Exactly solvable pieces for the spin-1/2 Heisenberg model on a partly triangle-decorated hyperhoneycomb lattice, J = (−1, 1/3, 1)

Spins 1/2 sit on the infinite hyperhoneycomb lattice with an extra site joined to both ends of each bond of one kind. Its 3D cell has eight sites (A1 to A4, B1 to B4), and A4(0,0,1) is A4 shifted by (0,0,1) cells. Each cell's 14 bonds form three symmetry classes:
class 1, J₁ = −1: A1–A2, A3–A4(0,0,1) (original bonds, making dimers)
class 2, J₂ = 1/3: A1–A4, A1–A4(0,1,0), A2–A3, A2–A3(−1,0,0) (original bonds, making chains)
class 3, J₃ = 1: A1–B1, A1–B2, A2–B3, A2–B4(−1,0,0), A3–B3, A3–B4, A4–B1(0,−1,0), A4–B2 (making chains)
H = Σ J Sᵢ·Sⱼ counts each bond once, with ħ = 1. Bound the ground-state energy per site, e.

Decimal bounds are rounded outwards (lower ones down, upper ones up). Gaps and percentages come from the printed numbers.

Let cₖ be the mean of ⟨S·S⟩ over class k. The classes have 1/4, 1/2 and 1 bonds per site, so e = −(1/4)c₁ + (1/6)c₂ + c₃. An operator inequality on a small piece, averaged over its symmetry copies, constrains c₁, c₂ and c₃ in any state. Minimizing e under such constraints gives a lower bound. A piece's sites are numbered as listed, and a sum of spins shares its letter with its quantum number.

Single bonds allow −3/4 ≤ c₁, c₂, c₃ ≤ 1/4, so e ≥ −15/16, with the optimum c = (1/4, −3/4, −3/4).

Stars.
(a) On the two-arm star {A1, B1, B2}, K = S₂+S₃ and T = S₁+K give S₁·K = (1/2)T(T+1) − (1/2)K(K+1) − 3/8, with minimum −1 at (K, T) = (1, 1/2) (next 0 at (0, 1/2), then 1/2 at (1, 3/2)). Its two bonds of class 3 give 2c₃ ≥ −1, which the last optimum's −3/2 violates.
(b) On the three-arm star {A1, A4, B1, B2}, K = S₂+S₃+S₄ and T = S₁+K give S₁·K = (1/2)T(T+1) − (1/2)K(K+1) − 3/8, with minimum −5/4 at (K, T) = (3/2, 1) (next −3/4 at (1/2, 0), then 1/4 at (1/2, 1)). Its bonds 1–2 (class 2) and 1–3, 1–4 (class 3) give c₂ + 2c₃ ≥ −5/4, which the last optimum's −9/4 violates.
By c₁ ≤ 1/4, (a) and (b), e = (1/4)(−c₁) + (1/3)(2c₃) + (1/6)(c₂ + 2c₃) ≥ −1/16 − 1/3 − 5/24 = −29/48, now at c = (1/4, −1/4, −1/2).

Simplices.
(c) On the triangle {A1, A4, B2}, T = S₁+S₂+S₃ gives S₁·S₂ + S₁·S₃ + S₂·S₃ = (1/2)T(T+1) − 9/8, with minimum −3/4 at T = 1/2 (next 3/4 at 3/2). Its bonds 1–2 (class 2) and 1–3, 2–3 (class 3) give c₂ + 2c₃ ≥ −3/4, which the last optimum's −5/4 violates.
By c₁ ≤ 1/4, (a) and (c), e = (1/4)(−c₁) + (1/3)(2c₃) + (1/6)(c₂ + 2c₃) ≥ −1/16 − 1/3 − 1/8 = −25/48, now at c = (1/4, 1/4, −1/2).

Pieces with weighted inner bonds gain nothing, as c = (1/4, 1/4, −1/2) still satisfies all 16 inequalities kept for these pieces, which aren't listed here.

Trial states give upper bounds.
Put B1, B2, B3 and B4 down and A1, A2, A3 and A4 up in every cell. Then 0 of 2, 0 of 4 and 8 of 8 bonds are antiparallel, so c = (1/4, 1/4, −1/4) and e ≤ −13/48 < −0.2708.
On each antiparallel bond, with i up and j down, now apply exp(−2iθ SˣᵢSʸⱼ), and write s = sin θ, u = cos θ. These gates commute, and a partner of spin S shortens a site's mean spin by u^(2S). Summing 2S over a site's partners gives m = 2. With g = uᵐ⁻¹, a gated bond's ⟨S·S⟩ is multiplied by gᵢgⱼ + s(gᵢ + gⱼ), and any other's by u^(2S) for each partner that its ends don't share:
  c₁ = (1/4)u⁴
  c₂ = (1/4)u²
  c₃ = −(1/4)u² − (1/2)su
At s = 0.49, c ≈ (0.1444, 0.1900, −0.4035) and e ≤ −0.4079.
Or isolate the bonds {A1, B1}, {A2, B3}, {A3, B4} and {A4, B2}, repeated in every cell. Rotation-averaged ground states make all other bonds vanish. So e ≤ (−4 × 3/4)/8 = −3/8 = −0.375.

Each row keeps the pieces above it, except in the last column. Gaps run from the exact fractions above to the −0.4079 of the gated state, relative to its magnitude.
pieces added | inequalities kept for these pieces (the strongest for each left side) | e ≥ | gap | e ≥ from these and single bonds
single bonds | 6 | −0.9375 | 130% | −0.9375
stars | 13 | −0.6042 | 48% | −0.6042
simplices | 1 | −0.5209 | 28% | −0.5209
pieces with weighted inner bonds | 16 | −0.5209 | 28% | −0.5209
The last column also rests on:
  2c₂ + 4c₃ ≥ −3/2, from weights 1 (1–2, 1–3, 1–4, 1–5, 2–3, 4–5) on the bow tie {A1, A4, B2, B1, A4(0,1,0)}
  for simplices, e = (1/4)(−c₁) + (1/3)(−c₂) + (1/2)(c₂ + 2c₃) ≥ −1/16 − 1/12 − 3/8 = −25/48
  for pieces with weighted inner bonds, e = (1/4)(−c₁) + (1/3)(−c₂) + (1/4)(2c₂ + 4c₃) ≥ −1/16 − 1/12 − 3/8 = −25/48
Of the inequalities kept in all rows together, 26 aren't printed above, as no bound in the table needs them.

So −0.5209 ≤ e ≤ −0.4079. The gated state leaves slack 0.1056 in c₁ ≤ 1/4, 0.1930 in (a) and 0.1330 in (c). Multiplied by 1/4, 1/3 and 1/6, that is 23%, 57% and 20% of the gap of 0.1130. With e ≤ −0.4079, single bonds and the lettered inequalities force c₁ ≥ −0.202; c₂ ≥ −0.089; −0.500 ≤ c₃ ≤ −0.330. Separable pairs have c₃ ≥ −1/4, so there are entangled bonds in class 3.

Varying J₂ alone also uses:
  4c₂ + 3c₃ ≥ −9/4, from weights 2 (1–2, 1–3, 1–4) and 1 (3–4) on the tailed triangle {A1, A4, B1, A4(0,1,0)}
  4c₂ + 6c₃ ≥ −5/2, from weights 2 (1–2, 1–3, 1–4, 1–5) and 1 (2–3, 4–5) on the bow tie {A1, A4, B2, B1, A4(0,1,0)}
The bound is then a broken line:
J₂ | optimal c | e ≥
0 to 1 | (1/4, 1/4, −1/2) | −9/16 + (1/8)J₂
1 to 4/3 | (1/4, −1/4, −1/4) | −5/16 − (1/8)J₂
4/3 to 2 | (1/4, −1/2, −1/12) | −7/48 − (1/4)J₂